A Landau-level droplet of twelve bosons at L = 17 with Gaussian repulsion: bounds from smaller clusters

Twelve bosons in the plane are restricted to one Landau level, with orbitals of angular momentum 0, 1, 2, … and total angular momentum L = 17, which leaves 285 states. A pair of relative angular momentum m (even) has the energy V_m = (9/10)^m, as for a Gaussian potential in the lowest level. Bound the least interaction energy E.

Bounds are rounded outwards (lower ones down, upper ones up), the certificate's constant down, and the first term of each S(x) up. Gaps come from the printed numbers.

The energy is Σ V_m n_m, where n_m ≥ 0 is the mean number of pairs with that m, so conditions on the n_m bound it from below. The m of the 66 pairs sum to 12/2 times the part of L that isn't in the centre of mass, so Σ m n_m ≤ 12·17/2 = 102, a mean m ≤ 17/11. The optimum, on the convex hull of V_m, is n₀ = 15 and n₂ = 51, with V₀ = 1 and V₂ = 0.81, so E ≥ 15·1 + 51·0.81 → 56.31.

The guiding-centre structure factor at wave number √x is a mean square. Averaged over directions, that says S(x) = 6 exp(x/2) + Σ n_m L_m(x) ≥ 0, with Laguerre's L_m. With the first term rounded up, that optimum has S(1.5) ≈ 12.71 + 15·1.000 + 51·(−0.875) ≈ −16.9. Imposing it at 19 points up to x = 5 gives 56.55, at n₀ ≈ 21.87, n₂ ≈ 37.25 and n₄ ≈ 6.87 (rounded afterwards). The rounded certificate is V_m ≥ 0.9851 − 0.0812 m + 0.0147 L_m(1.5) for m = 0, 2, …, 16, so E ≥ 66·0.9851 − 0.0812·102 − 0.0147·12.71 ≥ 56.54. The unrounded certificate, which isn't printed, proves the stronger 56.55.

Clusters give another bound. Let e_k(M) be the least energy of k particles with angular momentum M. Any k of the twelve have the same energy per pair as the whole, and a mean internal M ≤ 17(k − 1)/11, so the lower convex hull of e_k over all M ≤ 17 bounds that energy. Only M near the mean are listed, but the hull also takes in the others, bounded by diagonalization or by the hull for k − 1.
k = 3, mean M ≤ 34/11: for M = 0 to 8, e₃ ≥ 3, 3, 2.715, 2.5725, 2.4706, 2.3484, 2.2052, 2.1562, 2.0283. The one internal state at M = 3 has (3 V₀ + 9 V₂)/4. The hull rests on M = 3 and 6, so E ≥ (66/3)·[(32/33)·2.5725 + (1/33)·2.2052] ≥ 56.35.
k = 4, mean M ≤ 51/11: for M = 0 to 9, e₄ ≥ 6, 5.9999, 5.62, 5.43, 5.24, 5.1221, 4.9162, 4.7583, 4.5919, 4.4695. The hull rests on M = 4 and 8, so E ≥ (66/6)·[(37/44)·5.24 + (7/44)·4.5919] ≥ 56.50.
k = 5, mean M ≤ 68/11: for M = 2 to 11, e₅ ≥ 9.525, 9.2875, 9.05, 8.8125, 8.6293, 8.422, 8.1974, 8.011, 7.7983, 7.645. The hull rests on M = 5 and 8, so E ≥ (66/10)·[(20/33)·8.8125 + (13/33)·8.1974] ≥ 56.56.
k = 6, mean M ≤ 85/11: for M = 3 to 12, e₆ ≥ 14.145, 13.86, 13.575, 13.29, 13.0924, 12.8107, 12.5566, 12.3121, 12.0856, 11.8278. The hull rests on M = 6 and 10, so E ≥ (66/15)·[(25/44)·13.29 + (19/44)·12.3121] ≥ 56.61.
k = 7, mean M ≤ 102/11: for M = 5 to 14, e₇ ≥ 19.3375, 19.005, 18.6725, 18.4274, 18.121, 17.8143, 17.5415, 17.2448, 16.9805, 16.6819. The hull rests on M = 7 and 10, so E ≥ (66/21)·[(8/33)·18.6725 + (25/33)·17.8143] ≥ 56.64.
k = 8, mean M ≤ 119/11: for M = 6 to 15, e₈ ≥ 25.72, 25.34, 24.96, 24.692, 24.329, 23.9808, 23.6605, 23.3416, 23.0015, 22.7015. The hull rests on M = 8 and 14, so E ≥ (66/28)·[(35/66)·24.96 + (31/66)·23.0015] ≥ 56.66.

From above, the best single configuration, in the orbitals 1¹¹ 6¹ (exponents are occupations), has n₀, n₂, …, n₁₄ ≈ 28.70, 32.14, 0.86, 4.30, 0, 0, 0, 0 and, from all its unrounded n_m, E ≤ 57.59. Diagonalization gives 26.17, 29.29, 9.95, 0.57, 0.02, 0.0001, 3×10⁻⁷, 0.00 and E ≤ 56.74.
bound | largest matrix | E ≥ | gap/56.74 | time
pairs | 1 | 56.31 | 0.76% | –
pairs and S(x) | 1 | 56.55 | 0.33% | 3 ms
k = 3 | 10 | 56.35 | 0.69% | 10 ms
k = 4 | 23 | 56.50 | 0.42% | 10 ms
k = 5 | 37 | 56.56 | 0.32% | 10 ms
k = 6 | 110 | 56.61 | 0.23% | 20 ms
k = 7 | 201 | 56.64 | 0.18% | 30 ms
k = 8 | 146 | 56.66 | 0.14% | 20 ms

For L = 14 to 19, the best of these methods, rerun at each L, put E in [58.13, 58.23], [57.64, 57.70], [57.15, 57.23], [56.66, 56.74], [56.17, 56.24], [55.68, 55.75]. So it falls strictly on reaching L = 15, 16, 17, 18 and 19, where the lowest state can't be a centre-of-mass excitation.